Which operators carry a lower bound: 8 electrons in 6 orbitals of the anion C[N-]N

The anion CH₅N₂⁻ (SMILES C[N-]N, with its heavy atoms numbered from the left). Bond lengths in Å: N2–N3 1.48; N3–H7 1.05. We keep 8 electrons in 6 localized RHF/6-31G orbitals, and freeze the other 18. Filled in the mean field: 1 = σ(N3–H7), 2 = σ(N2–N3), 3 = sp(N3), 4 = p(N2). Empty: 5 = σ*(N2–N3), 6 = σ*(N3–H7).

Let a_p and b_p remove an up and a down electron from orbital p, and E_pq = a_p†a_q + b_p†b_q. Then H = Σ h_pq E_pq + ½ Σ (pq|rs) (E_pq E_rs − δ_qr E_ps) is defined by these rounded integrals, with h_pq = h_qp and (pq|rs) = (qp|rs) = (rs|pq). Any others are set to zero. That can drop small repulsion integrals, apart from their mean field, which we add to h. With that and the rounding, this H is only a model of the active space. Energies are in millihartree.
h11 = −3678, h22 = −4001, h33 = −3526, h44 = −2706, h55 = −3103, h66 = −2755, h12 = −208, h13 = −147, h14 = 109, h15 = 72, h16 = −574, h23 = −141, h24 = 9, h25 = 270, h26 = −14, h34 = −78, h35 = 59, h36 = 7, h46 = 37, h56 = −30
(11|11) = 725, (11|22) = 461, (11|33) = 507, (11|44) = 274, (11|55) = 424, (11|66) = 659, (22|22) = 709, (22|33) = 504, (22|44) = 467, (22|55) = 659, (22|66) = 457, (33|33) = 745, (33|44) = 284, (33|55) = 468, (33|66) = 507, (44|44) = 606, (44|55) = 529, (44|66) = 274, (55|55) = 691, (55|66) = 425, (66|66) = 649
(12|12) = 24, (13|13) = 33, (15|15) = 19, (16|16) = 174, (23|23) = 32, (24|24) = 24, (25|25) = 182, (26|26) = 21, (35|35) = 28, (36|36) = 34, (45|45) = 26, (46|46) = 8, (56|56) = 19
(11|12) = 34, (11|13) = 23, (11|16) = 35, (11|23) = −11, (11|24) = −13, (11|25) = −117, (11|26) = 28, (11|35) = 21, (11|36) = 38, (11|46) = −29, (22|12) = 29, (22|13) = −8, (22|14) = −17, (22|15) = −31, (22|16) = 117, (22|23) = 22, (22|25) = −35, (22|34) = 11, (22|35) = −31, (22|36) = −22, (33|13) = 36, (33|14) = −11, (33|15) = 17, (33|16) = 143, (33|23) = 30, (33|24) = 10, (33|25) = −140, (33|26) = −19, (33|46) = −16, (33|56) = 35, (44|13) = −9, (44|14) = −8, (44|15) = −26, (44|16) = 32, (44|25) = 128, (44|35) = −26, (44|36) = −11, (44|46) = 38, (55|12) = 15, (55|14) = −13, (55|15) = −28, (55|16) = 107, (55|23) = 11, (55|25) = 37, (55|35) = −28, (55|36) = −16, (55|46) = 17, (66|12) = 22, (66|13) = 13, (66|16) = 26, (66|24) = −8, (66|25) = −117, (66|26) = 18, (66|35) = 12, (66|36) = 26, (66|46) = −29
(12|15) = −18, (12|16) = 13, (12|24) = −9, (12|25) = −16, (12|26) = 18, (12|56) = −16, (13|16) = 16, (13|35) = 8, (13|36) = 26, (14|16) = −14, (15|25) = −9, (15|26) = −14, (15|56) = 15, (16|25) = −57, (16|36) = −10, (16|56) = 13, (23|24) = 9, (23|25) = −13, (23|35) = −26, (23|36) = −9, (24|45) = 22, (25|35) = −8, (25|46) = 23, (25|56) = −9, (26|36) = 8, (26|56) = −18, (35|36) = 11

E₀ is the lowest energy of this finite-basis H for 8 electrons with total spin 0. ⟨H⟩ is linear in the moments γ_pq = ⟨E_pq⟩ and Γ(pq|rs) = ⟨E_pq E_rs⟩ − δ_qr γ_ps, the spin-free one- and two-electron reduced density matrices (RDMs). As H is real, we can take the state to be real, with γ_pq = γ_qp and Γ(pq|rs) = Γ(rs|pq) = Γ(qp|sr). Minimizing ⟨H⟩ over all values of the moments that meet a chosen set of necessary conditions is a semidefinite program, and gives a lower bound (the variational 2-RDM method, or bootstrap).

Our operators are the excitations E_pq, the triplet excitations M_pq = √6 b_p†a_q, the singlet pairs S_pq = b_q a_p + b_p a_q, the triplet pairs T_pq = √6 a_q a_p, the hole pairs S† and T†, and c_p = √2 a_p and c†. The square roots only clear fractions. Averaging a state over all directions of its spin leaves γ and Γ unchanged, so we always do so, for trial states too. Then γ and Γ determine the averages of our operators' products. Normal ordering gives
⟨E_pq†E_rs⟩ = δ_pr γ_qs + Γ(qp|rs)
⟨M_pq†M_rs⟩ = 3δ_pr γ_qs − Γ(qp|rs) − 2Γ(qs|rp)
⟨S_pq†S_rs⟩ = Γ(pr|qs) + Γ(ps|qr)
⟨T_pq†T_rs⟩ = Γ(pr|qs) − Γ(ps|qr)
For holes, add 2δ_pq w_rs + 2δ_rs w_pq − δ_ps w_rq − δ_rq w_ps to each Γ(pq|rs), where w = δ − γ.

The N-representability conditions that we impose are:
- Sum rules, two for the number of electrons and one for the total spin: Σ γ_pp = 8, Σ_r Γ(pq|rr) = 7γ_pq and Σ_r Γ(pr|rq) = −2γ_pq.
- Box bounds: 0 ≤ γ_pp ≤ 2, 0 ≤ Γ(pp|qq) ≤ 4, and any other γ is within ±1 and Γ within ±2.
- ⟨A†A⟩ ≥ 0 for each single operator A above.
- The square O†O has ⟨O†O⟩ ≥ 0 for every real combination O of the operators in a chosen basis, so that their moment matrix ⟨A†B⟩ is positive semidefinite. It has a block for each type of operator, and the constant 1 counts as type E. Complete blocks give the P (S, T), Q (S†, T†) and G (E, M) conditions.

This H is small enough to diagonalize, so we do that first. To make a trial state, we take the main kets of the exact lowest state, and optimize and round their amplitudes. This trial state, which we don't normalize, gives an upper bound. In its kets, pq creates the singlet pair a_p†b_q† + a_q†b_p†, and pp creates a_p†b_p†.
ψ = 500|11 22 33 44⟩ − 52|11 33 44 55⟩ − 50|22 33 44 66⟩ − 11|11 22 33 55⟩ − 10|11 22 44 66⟩ − 8|11 22 44 55⟩ − 8|13 22 44 66⟩ − 7|11 25 33 46⟩ + 7|16 25 33 44⟩ − 6|11 23 44 55⟩ − 6|12 33 44 55⟩ − 6|12 33 44 56⟩ + 6|33 44 55 66⟩ − 4|11 22 44 56⟩ + 4|11 25 33 44⟩ − 4|11 33 44 66⟩ − 4|22 33 44 55⟩ − 3|11 22 33 46⟩ − 3|12 33 44 66⟩ + 3|14 22 33 66⟩ − 2|11 22 33 66⟩ + 2|11 23 44 66⟩
Its energy is U ≈ −15319.634, and its correlation energy, counted from its first ket, is 45. The orbitals hold 1.98, 1.97, 2.00, 2.00, 0.03 and 0.02 electrons. By the gap we mean U minus the lower bound, and by a gain or loss a rise or fall of the lower bound. We also use E₀ to judge our progress and decide when to stop.

We start with all 157 operators in the basis. The bound is then −15321.690, and the gap is 2.056. Adding the T1 and T2 conditions as well, ⟨O†O + OO†⟩ ≥ 0 for every cubic O, would leave 0.299. The question is which of our operators the bound needs, if we let the gap grow to a limit of about 6.26. Choices are made before rounding, and ties or very near ties are broken arbitrarily. Gains, losses and computed bounds follow from the rounded gaps, so a very small gain or loss shows as zero. Moments, matrix entries, weights and other diagnostics are each rounded from unrounded values, so they can disagree in the last digits, or show as zero when small. Numbers are computed in floating point unless they are called proved. Proved bounds are rounded outwards, and the windows between them come from the printed numbers, as do percentages. By the minimizer we mean the optimal moments, taken near their analytic centre if they aren't unique.

Leaving aside the smallest blocks:
block | operators | gap without it | gap with no other block
E | 37 | 48.5 | 50.7
M | 36 | 4.53 | 978
S | 21 | 2.897 | 4918
S† | 21 | 6.93 | 3670
T | 15 | 2.056 | 11458
T† | 15 | 3.09 | 11051

The dual solution is a certificate: it writes ⟨H⟩ as the bound plus nonnegative terms, such as weighted squares. A term's slack is its value in ψ, so the slacks add up to the gap and show where the bound, or ψ, falls short. In a tight certificate, an operator's square can therefore have a large weight only if the operator nearly annihilates ψ. A certificate's split into squares isn't unique, so squares that we quote in different places can come from different splits.

These are some of the certificate's main squares:
weight | operator | slack
451 | E25 − 0.28 E11 − 0.28 E66 + 1.08 + … | 0.22
433 | E16 + 0.14 E22 + 0.14 E55 − 0.26 + … | 0.14
105 | M22 + 0.95 M55 + 0.95 M11 + 0.9 M66 + … | 0.06
68 | M16 − 0.25 M25 + 0.12 M11 + 0.12 M36 + … | 0.06
51 | E11 + 0.86 E66 − 0.57 E12 − 2.26 + … | 0.30
49 | S55 + 0.29 S66 + 0.15 S16 + 0.11 S22 + … | 0.07
48 | S22† + 0.4 S11† + 0.35 S12† − 0.35 S25† + … | 0.04
42 | M25 − 0.28 M35 − 0.21 M55 − 0.19 M36 + … | 0.06
The sum E11 + E66 counts the electrons in σ(N3–H7) and σ*(N3–H7) together, and that number fluctuates much less than its parts: its variance is 0.0041 in ψ, against 0.042 for E11 alone.
The sum E22 + E55 counts the electrons in σ(N2–N3) and σ*(N2–N3) together, and that number fluctuates much less than its parts: its variance is 0.0042 in ψ, against 0.046 for E22 alone.
Since M16 puts an electron into the nearly full σ(N3–H7), it nearly annihilates ψ, and its square averages to only 0.062 there.

We first remove the whole of blocks T, c and c†, which leaves a gap of 2.056. We then try removing each operator in turn, and drop E14, E44, M12, M33, M46, S24, S26, S35, S36, S45, S46 and T46†, which add little. That leaves a gap of 2.084. From here we remove one operator at a time. Removing an operator is like adding an infinite ε to its diagonal entry in the moment matrix. As ε grows, the bound falls at the rate Z, the operator's diagonal entry in the certificate's Gram matrix. But Z shrinks as other operators take over, at first over the range r = −Z/(dZ/dε). So Zr is a rough guide to the loss. It is usually too low, and far too low if the others can't take over fully. One extra solve gives Z and r for every operator, from the interior-point solver's Hessian on the central path at a barrier weight of gap/200. The first time, we try every removal by solving again. After that we try the four with the least Zr, five at random, and those that lost least when last tried. We take the one that loses least, and the tables show it with a random sample of the others that we tried.

Next we remove these, with the gap after each: S56 → 2.088; M34 → 2.092; M14 → 2.098; E34 → 2.104; S15 → 2.111; M56 → 2.119; M65 → 2.128; M42 → 2.135; M41 → 2.141; M24 → 2.148; M26 → 2.157; M21 → 2.171; M62 → 2.184; M54 → 2.196; M32 → 2.214; E42 → 2.233; E24 → 2.248.

With 101 operators left, the gap is 2.248. We try 9 removals, and show 8.
operator | Z | r | Zr | loss
E15 | 42 | 0.0058 | 0.24 | 0.292
E23 | 2.6 | 0.011 | 0.029 | 0.023
E43 | 3.8 | 0.0046 | 0.017 | 0.020
M13 | 0.81 | 0.019 | 0.015 | 0.028
M43 | 2.0 | 0.0090 | 0.018 | 0.024
S16 | 2.3 | 0.0088 | 0.020 | 0.033
S13† | 55 | 0.0013 | 0.072 | 0.149
T14† | 4.5 | 0.0063 | 0.028 | 0.048
We remove E43, which moves an electron from sp(N3) to p(N2).

With 100 operators left, the gap is 2.268. We try 11 removals, and show 7.
operator | Z | r | Zr | loss
E23 | 2.6 | 0.011 | 0.029 | 0.026
M13 | 0.83 | 0.020 | 0.017 | 0.026
M36 | 8.4 | 0.0029 | 0.024 | 0.076
M64 | 0.0057 | 3.9 | 0.022 | 0.025
S14 | 0.022 | 1.5 | 0.033 | 0.029
S16 | 2.2 | 0.0088 | 0.019 | 0.030
S66 | 34 | 0.0079 | 0.27 | 0.75
We remove M64, which moves an electron from p(N2) to σ*(N3–H7) and flips its spin.

With 99 operators left, the gap is 2.293. We try 11 removals, and show 5.
operator | Z | r | Zr | loss
E15 | 42 | 0.0057 | 0.24 | 0.286
E62 | 0.063 | 1.3 | 0.082 | 0.154
M43 | 2.4 | 0.0089 | 0.021 | 0.026
T13† | 20 | 0.0019 | 0.038 | 0.020
T56† | 0.021 | 3.2 | 0.067 | 0.080
We remove T13†, which puts a triplet pair into σ(N3–H7) and sp(N3). That makes the constant matter more: its loss rises from 0.314 to 0.474.
The new minimizer has γ36 = 0.005 (0.000 in ψ; coefficient 14 in ⟨H⟩, counting every term with this moment). For A = T13†, B = T16†, C = T34† and D = T15†,
⟨A†A⟩ = 6 − 3γ11 − 3γ33 + Γ(11|33) − Γ(13|31) = 0.0006
⟨A†B⟩ = −3γ36 + Γ(11|36) − Γ(13|61) = −0.0009, ⟨B†B⟩ = 6 − 3γ11 − 3γ66 + Γ(11|66) − Γ(16|61) = 0.0007
⟨A†C⟩ = 3γ14 + Γ(13|34) − Γ(14|33) = −0.0011, ⟨B†C⟩ = Γ(13|64) − Γ(14|63) = −0.0003, ⟨C†C⟩ = 6 − 3γ33 − 3γ44 + Γ(33|44) − Γ(34|43) = 0.0008
⟨A†D⟩ = −3γ35 + Γ(11|35) − Γ(13|51) = −0.004, ⟨B†D⟩ = −3γ56 + Γ(11|56) − Γ(15|61) = −0.003, ⟨C†D⟩ = Γ(13|54) − Γ(14|53) = −0.001, ⟨D†D⟩ = 6 − 3γ11 − 3γ55 + Γ(11|55) − Γ(15|51) = 0.06
So O = A + 0.7B + 0.7C + 0.1D has ⟨O†O⟩ = −0.0025, against 0.0013 in ψ.

Next we remove these, with the gap after each: M13 → 2.337; M43 → 2.357.

With 96 operators left, the gap is 2.357. We try 11 removals, and show 6.
operator | Z | r | Zr | loss
M11 | 18 | 0.0020 | 0.036 | 0.083
M15 | 1.5 | 0.018 | 0.027 | 0.043
M36 | 9.0 | 0.0031 | 0.028 | 0.079
S16 | 2.1 | 0.0089 | 0.019 | 0.021
S34† | 48 | 0.0020 | 0.10 | 22.93
T23† | 19 | 0.0050 | 0.10 | 0.192
We remove S16, which takes a singlet pair from σ(N3–H7) and σ*(N3–H7).

Next we remove these, with the gap after each: M45 → 2.409; S14 → 2.440; E23 → 2.480; S25 → 2.520.

With 91 operators left, the gap is 2.520. We try 9 removals, and show 8.
operator | Z | r | Zr | loss
E66 | 100 | 0.0075 | 0.75 | 3.76
M15 | 1.3 | 0.019 | 0.025 | 0.037
M31 | 5.5 | 0.0065 | 0.036 | 0.076
M36 | 8.0 | 0.0036 | 0.029 | 0.087
M51 | 0.011 | 3.5 | 0.039 | 0.042
S12† | 30 | 0.0076 | 0.23 | 1.16
S46† | 16 | 0.0086 | 0.14 | 0.177
T14† | 4.2 | 0.0078 | 0.033 | 0.066
We remove M15, which moves an electron from σ*(N2–N3) to σ(N3–H7) and flips its spin.
The new minimizer has Γ(11|66) = 0.0095 (0.0072 in ψ) and Γ(16|16) = −0.204 (−0.197 in ψ; coefficient 174 in ⟨H⟩). For A = M16, B = M15, C = M61 and D = M63,
⟨A†A⟩ = 3γ66 − 2Γ(11|66) − Γ(16|61) = 0.06700
⟨A†B⟩ = 3γ56 − 2Γ(11|56) − Γ(15|61) = 0.00602, ⟨B†B⟩ = 3γ55 − 2Γ(11|55) − Γ(15|51) = 0.0146
⟨A†C⟩ = −3Γ(16|16) = 0.6105, ⟨B†C⟩ = −3Γ(15|16) = −0.0027, ⟨C†C⟩ = 3γ11 − 2Γ(11|66) − Γ(16|61) = 5.912
⟨A†D⟩ = −3Γ(16|36) = −0.0980, ⟨B†D⟩ = −Γ(15|36) − 2Γ(16|35) = 0.008, ⟨C†D⟩ = 3γ13 − 2Γ(13|66) − Γ(16|63) = −0.001, ⟨D†D⟩ = 3γ33 − 2Γ(33|66) − Γ(36|63) = 5.91
So O = A − 0.4B − 0.1C + 0.017D has ⟨O†O⟩ = −0.00041, against 0.0010 in ψ.

Next we remove these, with the gap after each: M51 → 2.591; S34 → 2.639; M35 → 2.698.

With 87 operators left, the gap is 2.698. We try 10 removals, and show 8.
operator | Z | r | Zr | loss
E13 | 4.1 | 0.010 | 0.041 | 0.058
E32 | 13 | 0.0031 | 0.040 | 0.069
E45 | 19 | 0.0020 | 0.038 | 0.119
E63 | 0.25 | 1.2 | 0.30 | 0.51
M36 | 5.6 | 0.0059 | 0.033 | 0.084
S13 | 0.056 | 1.0 | 0.056 | 0.037
S55† | 1.0 | 0.65 | 0.65 | 2.40
T56† | 0.021 | 3.6 | 0.076 | 0.096
We remove S13, which takes a singlet pair from σ(N3–H7) and sp(N3).
The new minimizer has Γ(16|16) = −0.203 (−0.197 in ψ; coefficient 174 in ⟨H⟩) and Γ(36|36) = −0.052 (−0.039 in ψ; coefficient 34 in ⟨H⟩). For A = S66, B = S11, C = S13 and D = S33,
⟨A†A⟩ = 2Γ(66|66) = 0.04632
⟨A†B⟩ = 2Γ(16|16) = −0.4069, ⟨B†B⟩ = 2Γ(11|11) = 3.948
⟨A†C⟩ = 2Γ(16|36) = 0.0671, ⟨B†C⟩ = 2Γ(11|13) = 0.001, ⟨C†C⟩ = Γ(11|33) + Γ(13|31) = 1.97
⟨A†D⟩ = 2Γ(36|36) = −0.1031, ⟨B†D⟩ = 2Γ(13|13) = 0.012, ⟨C†D⟩ = 2Γ(13|33) = 0.01, ⟨D†D⟩ = 2Γ(33|33) = 3.99
So O = A + 0.1B − 0.03C + 0.026D has ⟨O†O⟩ = −0.00046, against 0.0014 in ψ.

Next we remove these, with the gap after each: M53 → 2.765; E32 → 2.820; T14† → 2.873; M36 → 2.934; T56† → 2.981; T36† → 3.06.

With 80 operators left, the gap is 3.06. We try 13 removals, and show 6.
operator | Z | r | Zr | loss
E13 | 6.1 | 0.011 | 0.067 | 0.10
E26 | 63 | 0.016 | 1.0 | 3.96
E45 | 24 | 0.0041 | 0.10 | 0.30
M11 | 24 | 0.0027 | 0.065 | 0.13
M31 | 7.7 | 0.0086 | 0.066 | 0.11
S11† | 52 | 0.0074 | 0.38 | 2.07
We remove E13, which moves an electron from sp(N3) to σ(N3–H7).

With 79 operators left, the gap is 3.16. We try 16 removals, and show 8.
operator | Z | r | Zr | loss
E41 | 10 | 0.0094 | 0.094 | 0.20
E51 | 0.14 | 1.7 | 0.24 | 0.42
M11 | 34 | 0.0036 | 0.12 | 0.21
M55 | 37 | 0.0059 | 0.22 | 0.26
M61 | 0.86 | 0.93 | 0.80 | 1.59
M66 | 20 | 0.0048 | 0.10 | 0.19
S23 | 0.068 | 1.2 | 0.082 | 0.12
S44 | 0.068 | 2.6 | 0.18 | 0.26
We remove S23, which takes a singlet pair from σ(N2–N3) and sp(N3).

Next we remove these, with the gap after each: T12† → 3.40; S12 → 3.53; M63 → 3.70.

With 75 operators left, the gap is 3.70. We try 12 removals, and show 7.
operator | Z | r | Zr | loss
E52 | 7.1 | 1.9 | 13 | 20.57
E54 | 0.089 | 1.3 | 0.12 | 0.20
E66 | 123 | 0.011 | 1.4 | 7.87
M23 | 2.6 | 0.047 | 0.12 | 0.23
M44 | 20 | 0.0059 | 0.12 | 0.22
S46† | 12 | 0.010 | 0.12 | 0.30
T35† | 39 | 0.0067 | 0.26 | 0.25
We remove E54, which moves an electron from p(N2) to σ*(N2–N3).
The new minimizer has Γ(26|45) = 0.049 (0.027 in ψ; coefficient 0 in ⟨H⟩) and Γ(45|54) = −0.0279 (−0.0257 in ψ; coefficient 26 in ⟨H⟩). For A = E45, B = E26, C = E54 and D = E62,
⟨A†A⟩ = γ55 + Γ(45|54) = 0.00395
⟨A†B⟩ = Γ(26|54) = −0.00006, ⟨B†B⟩ = γ66 + Γ(26|62) = 0.0042
⟨A†C⟩ = Γ(45|45) = −0.0631, ⟨B†C⟩ = Γ(26|45) = 0.049, ⟨C†C⟩ = γ44 + Γ(45|54) = 1.97
⟨A†D⟩ = Γ(26|45) = 0.049, ⟨B†D⟩ = Γ(26|26) = −0.025, ⟨C†D⟩ = Γ(26|54) = 0.00, ⟨D†D⟩ = γ22 + Γ(26|62) = 1.95
So O = A − 0.6B + 0.05C − 0.03D has ⟨O†O⟩ = −0.00088, against 0.0012 in ψ.

Next we remove these, with the gap after each: M44 → 4.13; M66 → 4.20; M11 → 4.22.

With 71 operators left, the gap is 4.22. We try 10 removals, and show 8.
operator | Z | r | Zr | loss
E31 | 21 | 0.0042 | 0.088 | 0.22
M23 | 1.3 | 0.045 | 0.059 | 0.06
M31 | 4.3 | 0.013 | 0.056 | 0.06
M55 | 7.8 | 0.016 | 0.12 | 0.13
S66 | 26 | 0.010 | 0.26 | 0.73
S12† | 51 | 0.023 | 1.2 | 1.72
S36† | 84 | 0.0072 | 0.60 | 0.94
S46† | 16 | 0.0080 | 0.13 | 0.33
We remove M31, which moves an electron from σ(N3–H7) to sp(N3) and flips its spin.
The new minimizer has Γ(22|55) = 0.013 (0.007 in ψ) and Γ(12|23) = −0.0012 (−0.0033 in ψ; coefficient 0 in ⟨H⟩). For A = M22, B = M31, C = M55 and D = M23,
⟨A†A⟩ = 3γ22 − 3Γ(22|22) = 0.0107
⟨A†B⟩ = −2Γ(12|23) − Γ(13|22) = −0.0061, ⟨B†B⟩ = 3γ11 − 2Γ(11|33) − Γ(13|31) = 0.010
⟨A†C⟩ = −Γ(22|55) − 2Γ(25|52) = −0.0098, ⟨B†C⟩ = −Γ(13|55) − 2Γ(15|53) = −0.0026, ⟨C†C⟩ = 3γ55 − 3Γ(55|55) = 0.015
⟨A†D⟩ = 3γ23 − 3Γ(22|23) = 0.0128, ⟨B†D⟩ = −3Γ(13|23) = 0.009, ⟨C†D⟩ = −Γ(23|55) − 2Γ(25|53) = 0.002, ⟨D†D⟩ = 3γ33 − 2Γ(22|33) − Γ(23|32) = 0.076
So O = A + 0.7B + 0.6C − 0.3D has ⟨O†O⟩ = −0.0068, against 0.0081 in ψ.

Next we remove these, with the gap after each: M23 → 4.30; M22 → 4.35; M55 → 4.41; T35† → 4.60; S44 → 4.83; S33 → 5.08.

With 64 operators left, the gap is 5.08. We try 12 removals, and show 8.
operator | Z | r | Zr | loss
E45 | 28 | 0.0083 | 0.23 | 0.30
S55 | 9.3 | 0.012 | 0.11 | 0.64
S66 | 13 | 0.0094 | 0.12 | 0.63
S15† | 19 | 0.030 | 0.57 | 1.69
S25† | 22 | 0.021 | 0.46 | 193.2
S34† | 149 | 0.023 | 3.4 | 43.0
T23† | 7.1 | 0.025 | 0.18 | 0.39
T24† | 18 | 0.0089 | 0.16 | 0.28
We remove T24†, which puts a triplet pair into σ(N2–N3) and p(N2). That makes the constant matter more: its loss rises from 1.54 to 40.7.
The new minimizer has γ46 = −0.031 (−0.012 in ψ; coefficient 74 in ⟨H⟩). For A = T24†, B = T45† and C = T26†,
⟨A†A⟩ = 6 − 3γ22 − 3γ44 + Γ(22|44) − Γ(24|42) = 0.000
⟨A†B⟩ = 3γ25 + Γ(24|45) − Γ(25|44) = 0.004, ⟨B†B⟩ = 6 − 3γ44 − 3γ55 + Γ(44|55) − Γ(45|54) = 0.004
⟨A†C⟩ = −3γ46 + Γ(22|46) − Γ(24|62) = 0.016, ⟨B†C⟩ = Γ(24|65) − Γ(25|64) = −0.011, ⟨C†C⟩ = 6 − 3γ22 − 3γ66 + Γ(22|66) − Γ(26|62) = 0.06
So O = A − 0.6B − 0.3C has ⟨O†O⟩ = −0.012, against 0.0043 in ψ.

With 63 operators left, the gap is 5.36. We try 15 removals, and show 8.
operator | Z | r | Zr | loss
E16 | 405 | 0.064 | 26 | 21.11
E41 | 18 | 0.0045 | 0.081 | 20.05
E45 | 28 | 0.0067 | 0.19 | 8.13
S11 | 0.23 | 0.75 | 0.17 | 0.44
S55 | 8.0 | 0.016 | 0.13 | 0.69
T15† | 6.1 | 0.043 | 0.26 | 0.32
T23† | 8.3 | 0.024 | 0.20 | 0.37
T25† | 122 | 0.0025 | 0.31 | 0.85
We remove T15†, which puts a triplet pair into σ(N3–H7) and σ*(N2–N3).
The new minimizer has γ55 = 0.033 (0.027 in ψ) and γ14 = −0.005 (0.000 in ψ; coefficient 218 in ⟨H⟩). For A = T45†, B = T15† and C = T26†,
⟨A†A⟩ = 6 − 3γ44 − 3γ55 + Γ(44|55) − Γ(45|54) = 0.003
⟨A†B⟩ = −3γ14 + Γ(14|55) − Γ(15|54) = 0.012, ⟨B†B⟩ = 6 − 3γ11 − 3γ55 + Γ(11|55) − Γ(15|51) = 0.052
⟨A†C⟩ = Γ(24|65) − Γ(25|64) = −0.014, ⟨B†C⟩ = Γ(12|56) − Γ(16|52) = 0.033, ⟨C†C⟩ = 6 − 3γ22 − 3γ66 + Γ(22|66) − Γ(26|62) = 0.058
So O = A − 0.4B + 0.4C has ⟨O†O⟩ = −0.011, against 0.0061 in ψ.

Next we remove S11, which leaves a gap of 6.09.

Every removal that we try now would take the gap past our limit, so we stop. A check of all the removals shows that the cheapest, of T45†, would raise it to 6.29. We end with these 61 operators, for which the bound is −15325.72 and the gap is 6.09:
Complete blocks: S†
Block E: all but E13, E14, E23, E24, E32, E34, E42, E43, E44 and E54
Block M: M16, M25, M52, M61
Block S: S22, S55, S66
Block T†: T16†, T23†, T25†, T26†, T34†, T45†

Losses don't add. Two operators that can stand in for each other lose more together than the sum, and two that need each other lose less. We try a random 40 of the 1178 pairs that share an orbital or a block. These are the three that lose most relative to the sum, the two that lose least, and three more at random:
A | B | without A | without B | without both
E16 | S46† | 21.48 | 47.1 | 149.2
E31 | S11† | 55.9 | 70.1 | 446
E36 | M61 | 32.5 | 1.73 | 33.9
E41 | T34† | 20.11 | 0.43 | 112.1
E45 | T45† | 8.09 | 0.20 | 8.44
M52 | S26† | 1.74 | 106.4 | 108.5
S22 | T25† | 0.24 | 0.64 | 0.65
S45† | S46† | 48.0 | 47.1 | 48.3

The sum-of-squares certificate for the conditions that we chose, rounded to rational numbers and verified in exact arithmetic, proves E₀ ≥ −15325.73. These are some of its main squares:
weight | operator | slack
458 | E25 − 0.43 E66 − 0.43 E33 + 2.08 + … | 0.5
442 | E16 + 0.12 E55 + 0.12 E22 − 0.29 + … | 0.3
201 | S33† + 0.24 S13† + 0.22 S23† + 0.1 S34† + … | 0.4
82 | E66 + 0.95 E11 − 0.49 E12 − 2.27 + … | 0.7
79 | M25 − 0.12 M16 − 0.11 M52 + 0.03 M61 | 0.2
71 | M16 − 0.11 M61 + … | 0.2
Since E25 puts an electron into the nearly full σ(N2–N3), it nearly annihilates ψ, and its square averages to only 0.027 there.

With the trial state, we have proved −15325.73 ≤ E₀ ≤ −15319.63, a window of 6.10, or 14% of ψ's correlation energy. Our earlier diagonalization gave E₀ ≈ −15319.92, so the lower bound is off by 5.81 and the upper by 0.29.